Local-energy lower bounds in the singlet M = 0⁻ sector of charges −1, −1, +2 with masses 1, 1, 8 in a plane

Particles 1, 2 and 3 have charges −1, −1, +2 and masses 1, 1, 8, and move in a continuous plane, with 1/r potentials. The first two are identical, with spin ½. With ħ = 1,
H = p₁²/2 + p₂²/2 + p₃²/16 − 2/r₁ − 2/r₂ + 1/r₁₂,
where r₁ and r₂ are measured from particle 3 and p₃ = −p₁ − p₂.
The singlet M = 0⁻ sector has angular momentum 0, odd parity under reflection and symmetry in the positions of 1 and 2. It has no s orbitals, so its continuum starts at E∞ = −0.79012345…, the 2p energy of the pair (1, 3), whose reduced mass is 8/9. Bound the bottom E₁ of its spectrum from below without knowing any higher level, with gaps relative to the binding energy B = E∞ − E₁.

Bounds and the final range are rounded outwards (lower ends down, upper ends up). Gaps come from the printed numbers.

Barta's inequality. Every function of the sector is A times a function of r₁, r₂, r₁₂, with A = x₁y₂ − y₁x₂. Exchange symmetry forces a node on r₁ = r₂. Take φ = N exp(−S) with N = A(r₂² − r₁²), which needn't be normalizable. Writing ψ = φf gives ⟨H⟩ = ∫ |φ|² Σᵢ|∇ᵢf|²/(2mᵢ) + ⟨Hφ/φ⟩, so E₁ is at least the infimum of the local energy Hφ/φ = V + Σᵢ(ΔᵢS − |∇ᵢS|² + 2∇ᵢS·∇ᵢN/N)/(2mᵢ), as the kinetic energy annihilates N. The poles of the potential V cancel if S's slope in each distance is exactly that pair's reduced mass times its attraction, divided by ½ (in a plane) plus the order of N's zero where that pair meets, here (8/9) × 2/1.5 and −0.5 × 1/2.5. That gives S₀ ≈ 1.18519r₁ + 1.18519r₂ − 0.2r₁₂ and, with θᵢ the angle at particle i,
Hφ/φ ≈ −1.620 + 0.237 cos θ₁ + 0.237 cos θ₂ − 0.176 cos θ₃ + (8/3 + (8/27) cos θ₃)/(r₁ + r₂),
whose last term is positive and vanishes far out. The rest is least on a straight line, since a stationary triangle would need all three cosines' coefficients to share a strict sign. With particle 1, 2 or 3 in the middle it is −1.796, −1.796 or −0.970, so E₁ ≥ −1.8. Dropping the repulsion and p₃² gives −272/225, which is better. From above, 142 Hylleraas terms give E₁ ≤ −0.891435, which sets the scale B ≈ 0.1013.

Cubic corrections. Take S = S₀ + P/(ℓ² + r₁² + r₂²) with ℓ = 10, where the cubic P leaves those slopes unchanged wherever two particles meet. Hφ/φ is concave in P, so the best P solves a convex problem. Its terms were dropped one at a time, always the one least missed on a sample of triangles. The table admits them in the reverse order, and gives the best bound so far:
term added | E₁ ≥ | gap/B
(r₁³ + r₂³) | −1.494 | 5.9
(r₁ + r₂)(r₁r₂ − r₁₂²) | −1.211 | 3.2
r₁₂² | −1.118 | 2.2
r₁₂³ | −1.028 | 1.3
[r₁r₂(r₁ + r₂ − r₁₂) + r₁₂(r₁² + r₂²)/2] | −1.015 | 1.2
(r₁² + r₂²) | −1.014 | 1.2
With all the terms, ℓ = 2 gives −1.101, ℓ = 4 gives −1.063 and ℓ = 30 gives −1.088.

Certificates. Clearing denominators turns Hφ/φ − E into a polynomial of degree 12, and its Bernstein coefficients are checked to be nonnegative on boxes of size and shape that cover all triangles, however large. With P's coefficients rounded, which can cost a little,
P = −0.71(r₁³ + r₂³) proves E₁ ≥ −1.494;
P = −0.48(r₁³ + r₂³) − 0.12(r₁ + r₂)(r₁r₂ − r₁₂²) proves E₁ ≥ −1.215;
P = 1.46r₁₂² − 0.829(r₁³ + r₂³) − 0.141r₁₂³ − 0.257(r₁ + r₂)(r₁r₂ − r₁₂²) proves E₁ ≥ −1.029. On a few triangles, the local energy of S₀ compares as follows with that for the last P, whose three parts use the unrounded slopes:
r₁, r₂, r₁₂ | Hφ/φ for S₀ | S's three slopes | V | terms linear in S | quadratic term | Hφ/φ
3, 6, 3 | −1.47 | 0.980, 0.625, −0.0701 | −0.67 | 0.64 | −0.87 | −0.90
3, 6, 6 | −1.09 | 1.01, 0.630, 0.00723 | −0.83 | 0.73 | −0.82 | −0.92
3, 6, 9 | −0.71 | 1.06, 0.655, 0.0321 | −0.89 | 0.72 | −0.84 | −1.01
3, 15, 18 | −0.84 | 1.23, 0.188, 0.0456 | −0.7444 | 0.6869 | −0.9034 | −0.9609
6, 30, 30 | −1.31 | 1.22, 0.178, 0.0529 | −0.37 | 0.35 | −0.87 | −0.89
9, 12, 15 | −1.16 | 0.723, 0.379, 0.140 | −0.32 | 0.10 | −0.50 | −0.72

What holds the cubic bound down at ℓ = 10. The dual optimum (uncertified) is a distribution over the triangles where Hφ/φ is least, here with r₁ ≤ r₂. Each row merges nearby triangles and shows the heaviest:
weight | r₁, r₂, r₁₂
29% | 0.78, 4.81, 4.03 (flat)
26% | 14.4, 52.2, 62.9
25% | infinitely large, as ≈ 0 : 1.00 : 1.00 (flat)
20% | 4.39, 4.41, 8.80 (flat)
< 1% | all others

Higher degrees. Take S = S₀ + P/(ℓ² + r₁² + r₂²)ⁿ, with P of degree 2n + 1 and ℓ from a coarse scan:
n | coefficients | ℓ | E₁ ≥ | gap/B | seconds
1 | 6 | 10 | −1.014 | 1.2 | 0.5
2 | 23 | 10 | −0.90054 | 0.090 | 2
3 | 55 | 10 | −0.892346 | 0.0090 | 20
4 | 106 | 6 | −0.89167 | 0.0023 | 50
So −0.89167 ≤ E₁ ≤ −0.891435. The binding energy lies between 0.101311 and 0.101547.